A one-dimensional cluster A₂BC with contact forces

The real line holds two bosons A of mass 1, one particle B of mass 2 and one particle C of mass 1. H = Σpᵢ²/2mᵢ + Σgᵢⱼδ(xᵢ − xⱼ) over six pairs (ħ = 1), where g(AA) = 1, g(AB) = −1, g(AC) = 0 and g(BC) = −2. Is A₂BC stable, and where is the bottom E of its spectrum?

Decimal bounds, including those on the margin of stability, are rounded outwards (lower ones down, upper ones up). Percentages come from the printed bounds.

A pair of reduced mass μ has the cusp exp(−κ|x|), with κ = −μg: κ(AA) = −1 × 1/2 = −1/2, κ(AB) = 1 × 2/3 = 2/3, κ(AC) = 0 × 1/2 = 0 and κ(BC) = 2 × 2/3 = 4/3. So AB is bound at −½ × 2/3 × 1 = −1/3 and BC is bound at −½ × 4/3 × 2 = −4/3.

Hall–Post: the internal kinetic energy is the sum of the pairs' relative ones with weights (mᵢ + mⱼ)/5, and each weight divides that pair's energy. Dropping the AA repulsion leaves E ≥ −2 × (1/3)/(3/5) − (4/3)/(3/5) = −10/3 ≥ −3.3334.

Barta: E is at least the least Hψ/ψ of any positive ψ. The product ψ of the six cusps cancels every δ, and decays in each gap at the rate a = Σκ of the pairs spanning it. With vᵢ = −∂ᵢ ln ψ/mᵢ, the six orderings up to reflection have
ordering | a | v | Hψ/ψ = −Σ½mv² | probability
AABC | 1/6, 4/3, 4/3 | −1/6, −7/6, 0, 4/3 | −1/72 − 49/72 − 8/9 = −19/12 | 1/10
AACB | 1/6, 4/3, 8/3 | −1/6, −7/6, −4/3, 4/3 | −1/72 − 49/72 − 8/9 − 16/9 = −121/36 | 1/20
ABAC | 1/6, 3/2, 4/3 | −1/6, −2/3, 1/6, 4/3 | −1/72 − 4/9 − 1/72 − 8/9 = −49/36 | 4/45
ABCA | 1/6, 3/2, 1/6 | −1/6, −2/3, 4/3, 1/6 | −1/72 − 4/9 − 8/9 − 1/72 = −49/36 | 32/45
ACAB | 1/6, 3/2, 8/3 | −1/6, −4/3, −7/6, 4/3 | −1/72 − 8/9 − 49/72 − 16/9 = −121/36 | 2/45
BAAC | 8/3, 3/2, 4/3 | −4/3, 7/6, 1/6, 4/3 | −16/9 − 49/72 − 1/72 − 8/9 = −121/36 | 1/180
The least value, in AACB, ACAB and BAAC, proves E ≥ −121/36 ≥ −3.3612. The probabilities go as 1/Πa, and averaging gives E ≤ −19/12 ≤ −1.5833.

The v need not be a gradient. Squaring ∂ᵢ + mᵢvᵢ proves E ≥ −max Σ½mv² whenever the separation speeds of two neighbours, before and after their exchange, add up to at least −2g: −2 for AA, 2 for AB, 0 for AC and 4 for BC. The optimum rounds to this, with v reversed and negated in mirror images.
ordering | v | Σ½mv²
AABC | −0.01, −1.01, −0.3, 1.6 | 1.8801
AACB | 0, −0.79, −1.13, 0.97 | 1.8914
ABAC | −0.64, −0.69, 0.6, 1.42 | 1.8691
ABCA | −0.85, −0.58, 1.42, 0.6 | 1.88585
ACAB | −0.27, −1.05, −0.71, 1.02 | 1.88015
BAAC | −0.99, 1.06, 0.06, 0.84 | 1.8965
In ABCA, for instance, AB has 0.27 + 1.73 = 2 with BACA, BC has 2 + 2 = 4 with ACBA and CA has −0.82 + 0.82 = 0 with ABAC. Hence E ≥ −1.8965.

For an upper bound, let the rate in a gap depend freely on the two groups that it separates: a = 0.46 for A–ABC, 2.3 for B–A₂C, 1.5 for C–A₂B, 1.3 for A₂–BC and 1.8 for AB–AC.
ordering | probability, rounded to sum to 1 | v | Σ½mv² | contacts Σga
AABC | 0.1871 | −0.46, −0.84, −0.1, 1.5 | 1.594 | 0.46 − 1.3 − 3 = −3.84
AACB | 0.1220 | −0.46, −0.84, −1, 1.15 | 2.281 | 0.46 − 4.6 = −4.14
ABAC | 0.1351 | −0.46, −0.67, 0.3, 1.5 | 1.725 | −0.46 − 1.8 = −2.26
ABCA | 0.4406 | −0.46, −0.67, 1.34, 0.46 | 1.558 | −0.46 − 3.6 = −4.06
ACAB | 0.0881 | −0.46, −1.34, −0.5, 1.15 | 2.451 | −2.3
BAAC | 0.0271 | −1.15, 0.5, 0.3, 1.5 | 2.618 | −2.3 + 1.8 = −0.5
The unrounded entries give E ≤ −1.7511, and sums of 3, 8 and 24 such functions, with identical particles told apart and then symmetrized, give −1.7778, −1.7873 and −1.7922 (1.2 s).

Against E ≤ −1.7922, relative gaps are 86% for Hall–Post, 88% for Barta and 5.1% for the unrounded v, whose bound is −1.8833 (10 ms). Dropping the AA repulsion lowers that to −2.076. Uncertified, the optimum's multipliers (and the trial state) give probability 0.285 (0.387) to ABCA, 0.239 (0.206) to AABC and 0.199 (0.148) to AACB, the trial state's three likeliest orderings, while ⟨δ⟩ is 0.04 (0.15) for AA, 0.56 (0.52) for AB, 0.36 (0.38) for AC and 1.34 (1.34) for BC.

The same bound on the fragments gives thresholds of at least −1.6988 for A + ABC, −4/3 for A₂ + BC, at least −0.5359 for C + A₂B, −1/3 for AB + AC and 0 for B + A₂C. So A₂BC is stable, by at least 0.0934, or about 5.2% of |E|.